Completing the square for a three-term power-law potential in four dimensions

(a) A particle in four dimensions has H = −∇² + V with V = 2r³ + 2r + 8/r² (ħ²/2m = 1). E₀ is its lowest energy. Bound E₀ from below by factorizing H, and from above by a trial state.
(b) A particle in four dimensions has H = −∇² + V with V = 2r³ + 2r + 12/r² (ħ²/2m = 1). E₀ is its lowest energy with angular momentum ℓ = 1. The rest is as in (a).
(c) A particle in four dimensions has H = −∇² + V with V = 2r³ + 2r + 16/r² (ħ²/2m = 1). E₀ is its lowest energy with angular momentum ℓ = 2. The rest is as in (a).

Bounds are rounded outwards (lower ones down, upper ones up). Gaps, and the percentages by which bounds miss, come from the rounded numbers as printed.

(a) The ground state has no node, so work among radial states. Here ∇²ψ = ψ″ + 3ψ′/r, with weight r³.

For real W(r), integrating ‖ψ′ + Wψ‖² by parts gives H = A†A + U, with A = d/dr + W and U = V + div W − W², where div W = W′ + 3W/r (it is enough to treat ψ that vanish near r = 0). As A†A ≥ 0, E₀ ≥ inf U, and a number lies under U if the difference can be written with no negative term.

With W = ar, U = 2r³ − a²r² + 2r + 4a + 8/r², and inf U is largest near a = 1.24. For W = r,
  div W = 4 and W² = r²
  U = 2r³ − r² + 2r + 4 + 8/r²
  r²(U − 55/4) = 2r⁵ − r⁴ + 2r³ − 39r²/4 + 8 = r(r − 5/4)²(2r² + 4r + 71/8) + (99/16)(r − 9/8)² + 7r/128 + 173/1024 ≥ 0
so E₀ ≥ 55/4 = 13.75.

With W = br + a/r, U = 2r³ − b²r² + 2r + 4b − 2ab + (−a² + 2a + 8)/r², and inf U is largest near a = −2.00 and b = 2.19. For W = 9r/4 − 2/r,
  div W = 9 − 4/r² and W² = 81r²/16 − 9 + 4/r²
  U = 2r³ − 81r²/16 + 2r + 18
  U − 49/3 = 2r³ − 81r²/16 + 2r + 5/3 = 2r(r − 3/2)² + (15/16)(r − 4/3)² ≥ 0
so E₀ ≥ 49/3 > 16.333.

Upper bound. The mean energy of any trial state is at least E₀. The state ψ = r² e^(−a²r²/2) has ⟨rⁿ⁺²⟩/⟨rⁿ⟩ = (n + 8)/(2a²) and ⟨r⟩ = 35√π/(32a), and kinetic energy 4a²/3. So ⟨H⟩ = 4a²/3 + 315√π/(32a³) + 35√π/(16a) + 8a²/3, which has a minimum near a = 1.50, and a = 3/2 gives E₀ ≤ 3 + 35√π/12 + 35√π/24 + 6 = 9 + 35√π/8 < 16.755.

So 16.333 ≤ E₀ ≤ 16.755, a gap of 7.9% of the zero-point energy (5.35). Numerically (uncertified) E₀ ≈ 16.7414. On the same scale the lower bounds 13.750 and 16.333 miss it by 56% and 7.6%, and the upper by 0.25%. In the numerical state, and for the last W, ⟨A†A⟩ makes up 3% of E₀ − 49/3 and ⟨U − 49/3⟩ the other 97%.

(b) Writing ψ = rYf(r), with Y a spherical harmonic, makes f a radial function in 6 dimensions, with ∇²f = f″ + 5f′/r and weight r⁵.

For real W(r), integrating ‖f′ + Wf‖² by parts gives H = A†A + U, with A = d/dr + W and U = V + div W − W², where div W = W′ + 5W/r (it is enough to treat f that vanish near r = 0).

With W = ar, U = 2r³ − a²r² + 2r + 6a + 12/r², and inf U is largest near a = 1.46. For W = 3r/2,
  div W = 9 and W² = 9r²/4
  U = 2r³ − 9r²/4 + 2r + 9 + 12/r²
  r²(U − 56/3) = 2r⁵ − 9r⁴/4 + 2r³ − 29r²/3 + 12 = (r − 3/2)²(2r³ + 15r²/4 + 35r/4 + 7/48) + 8(r − 77/64)² + 47/512 ≥ 0
so E₀ ≥ 56/3 > 18.666.

With W = br + a, U = 2r³ − b²r² + (2 − 2ab)r + 6b − a² + 5a/r + 12/r², and inf U is largest near a = −3.06 and b = 3.47. For W = 55r/16 − 3,
  div W = 165/8 − 15/r and W² = 3025r²/256 − 165r/8 + 9
  U = 2r³ − 3025r²/256 + 181r/8 + 93/8 − 15/r + 12/r²
  r²(U − 21) = 2r⁵ − 3025r⁴/256 + 181r³/8 − 75r²/8 − 15r + 12 = (r − 4/3)²[2r(r − 2)² + (1165/768)(r − 2388/1165)² + 11433/51260] + (361/1188)(r − 18/19)² ≥ 0
so E₀ ≥ 21.

Upper bound. The state f = r² e^(−a²r²/2) has ⟨rⁿ⁺²⟩/⟨rⁿ⟩ = (n + 10)/(2a²) and ⟨r⟩ = 315√π/(256a), and kinetic energy 2a². So ⟨H⟩ = 2a² + 3465√π/(256a³) + 315√π/(128a) + 3a², which has a minimum near a = 1.52, and a = 61/40 gives E₀ ≤ 3721/800 + 866250√π/226981 + 1575√π/976 + 11163/1600 < 21.253.

So 21.000 ≤ E₀ ≤ 21.253, a gap of 3.5% of the height above the bottom of the well (7.16). Numerically (uncertified) E₀ ≈ 21.2372. On the same scale the lower bounds 18.666 and 21.000 miss it by 36% and 3.3%, and the upper by 0.22%. In the numerical state, and for the last W, ⟨A†A⟩ makes up 11% of E₀ − 21 and ⟨U − 21⟩ the other 89%.

(c) Writing ψ = r²Yf(r), with Y a spherical harmonic, makes f a radial function in 8 dimensions, with ∇²f = f″ + 7f′/r and weight r⁷.

For real W(r), integrating ‖f′ + Wf‖² by parts gives H = A†A + U, with A = d/dr + W and U = V + div W − W², where div W = W′ + 7W/r (it is enough to treat f that vanish near r = 0).

With W = ar, U = 2r³ − a²r² + 2r + 8a + 16/r², and inf U is largest near a = 1.63. For W = 3r/2,
  div W = 12 and W² = 9r²/4
  U = 2r³ − 9r²/4 + 2r + 12 + 16/r²
  r²(U − 95/4) = 2r⁵ − 9r⁴/4 + 2r³ − 47r²/4 + 16 = (r − 3/2)²(2r³ + 15r²/4 + 35r/4 + 103/112) + (36/7)(r − 79/48)² ≥ 0
so E₀ ≥ 95/4 = 23.75.

Upper bound. The state f = r² e^(−a²r²/2) has ⟨rⁿ⁺²⟩/⟨rⁿ⟩ = (n + 12)/(2a²) and ⟨r⟩ = 693√π/(512a), and kinetic energy 14a²/5. So ⟨H⟩ = 14a²/5 + 9009√π/(512a³) + 693√π/(256a) + 16a²/5, which has a minimum near a = 1.54, and a = 25/16 gives E₀ ≤ 875/128 + 72072√π/15625 + 693√π/400 + 125/16 < 25.895.

So 23.750 ≤ E₀ ≤ 25.895, a gap of 23% of the height above the bottom of the well (9.47). Numerically (uncertified) E₀ ≈ 25.8665. On the same scale the lower bound misses it by 22%, and the upper by 0.30%. In the numerical state, ⟨A†A⟩ makes up 21% of E₀ − 95/4 and ⟨U − 95/4⟩ the other 79%.